O(3) quantum rotors on the anisotropic triangular lattice

Each site of the infinite anisotropic triangular lattice (parallel chains, joined by zigzag bonds) has a unit vector n with 3 components, whose squared angular momentum L² has levels l(l + 1). A site has 2 chain bonds and 4 zigzag bonds.
H = ½ Σ L_i² − 3 Σ_chain n_i·n_j − (3/2) Σ_zigzag n_i·n_j.
Bound the ground-state energy per site, e.

Bounds are rounded outwards (lower ones down, upper ones up). Gaps come from the printed bounds.

Write the coupling as −6n·γn, where the matrix γ has 1/4 on chain bonds and 1/8 on zigzag bonds. Then −1 ≤ γ ≤ 1, and dropping L² gives e ≥ −6. Next give each bond the share |γ_ij| of its ends' kinetic energy. Its ground state is rotation invariant, and there it is |γ_ij| times the pendulum L² − 12 cos θ, with cos θ = n_i·n_j, which is tridiagonal on the zonal harmonics C_l, since cos θ C_l = ((l + 1)C_(l+1) + l C_(l−1))/(2l + 1). Its off-diagonal entries are negative, so putting any positive numbers in place of the C_l bounds it by the least ratio of a row's value to its C_l. Successive ratios C_l/C_(l−1) = 0.635, 0.415, 0.282, 0.202, 0.176, 1, 1, … give at least −7.624. The shares add up to ½ per site, so e ≥ −3.812.

Completing a square gives L_i² ≥ div F_i − F_i² for any tangent field F_i. For a matrix B = b(γ), let F_i be the part of (Bn)_i tangent to the sphere, and s = n_i·(Bn)_i. Then L_i² ≥ 2(B_ii − s) + s² − (Bn)_i², and s² − 2s ≥ −1. What is left of H is a quadratic form in unit vectors, which its extreme eigenvalue bounds, so
e ≥ tr b − 1/2 − ½ max(b² + 12γ),
with the trace taken per site and the maximum over −1 ≤ γ ≤ 1. Closed walks, with steps u = 1/4 and v = 1/8, give tr γ² = 2u² + 4v² = 3/16, tr γ³ = 12uv² = 3/64, tr γ⁴ = 6u⁴ + 48u²v² + 36v⁴ = 81/1024, tr γ⁵ = 120u³v² + 240uv⁴ = 45/1024 and tr γ⁶ = 20u⁶ + 360u⁴v² + 1260u²v⁴ + 400v⁶ = 195/4096, while tr γ = 0.
b = 2.74 − 2.19γ has tr b = 2.74 and b² + 12γ = 7.5076 − 0.0012γ + 4.7961γ² ≤ 12.305, so e ≥ −3.913.
b = 3.44 − 2.04γ − 1.19γ² has tr b ≈ 3.21688 and b² + 12γ = 11.8336 − 2.0352γ − 4.0256γ² + 4.8552γ³ + 1.4161γ⁴ ≤ 12.045, so e ≥ −3.306.
b = 3.46 − 1.8γ − 0.95γ² − 0.59γ³ has tr b ≈ 3.25422 and b² + 12γ = 11.9716 − 0.456γ − 3.334γ² − 0.6628γ³ + 3.0265γ⁴ + 1.121γ⁵ + 0.3481γ⁶ ≤ 12.015, so e ≥ −3.254.
The spherical model's b = √(12 − 12γ) has tr b ≥ 3.3434 by Gauss quadrature, so e ≥ −3.157, which is the spin-wave energy less 1/2, but for rounding and the error of that quadrature.

From above, independent rotors with |ψ|² = exp(κ cos θ) have ⟨cos θ⟩ = m(κ) = coth κ − 1/κ and energy ¼κm − 6m². At κ = 6.4, m = 0.8438 and e ≤ −2.921. The bound from a Jastrow state, |ψ|² = exp(−0.41 × potential energy), is only −0.712.

The table collects the lower bounds, by the degree of b. Gaps to −2.921 are relative to the best trial state's |e|, 2.921.
method | e ≥ | gap | seconds
single bonds | −3.812 | 31% | –
degree 1 | −3.913 | 34% | 0.006
degree 2 | −3.306 | 13% | 0.008
degree 3 | −3.254 | 11% | 0.009
degree 5 | −3.185 | 9.0% | 0.03
degree 8 | −3.164 | 8.3% | 0.1
square root | −3.157 | 8.1% | 0.1
So −3.157 ≤ e ≤ −2.921. Second-order perturbation theory gives −(9 + 2 × 9/4)/6 ≈ −2.250, above a trial state. Spin waves give −6 + 3.344 ≈ −2.66, above a trial state.

With the coupling scaled, and the better lower bound's gap relative to the size of the upper bound:
factor | e ≥ (bonds) | e ≥ (square root) | e ≤ | state | gap
1/8 | −0.169 | −0.068 | −0.031 | Jastrow | 119%
1/4 | −0.548 | −0.329 | −0.181 | product | 82%
1/2 | −1.531 | −1.136 | −0.943 | product | 20%
2 | −8.796 | −7.772 | −7.483 | product | 3.9%
4 | −19.37 | −17.82 | −17.44 | product | 2.2%
16 | −86.51 | −83.13 | −82.52 | product | 0.74%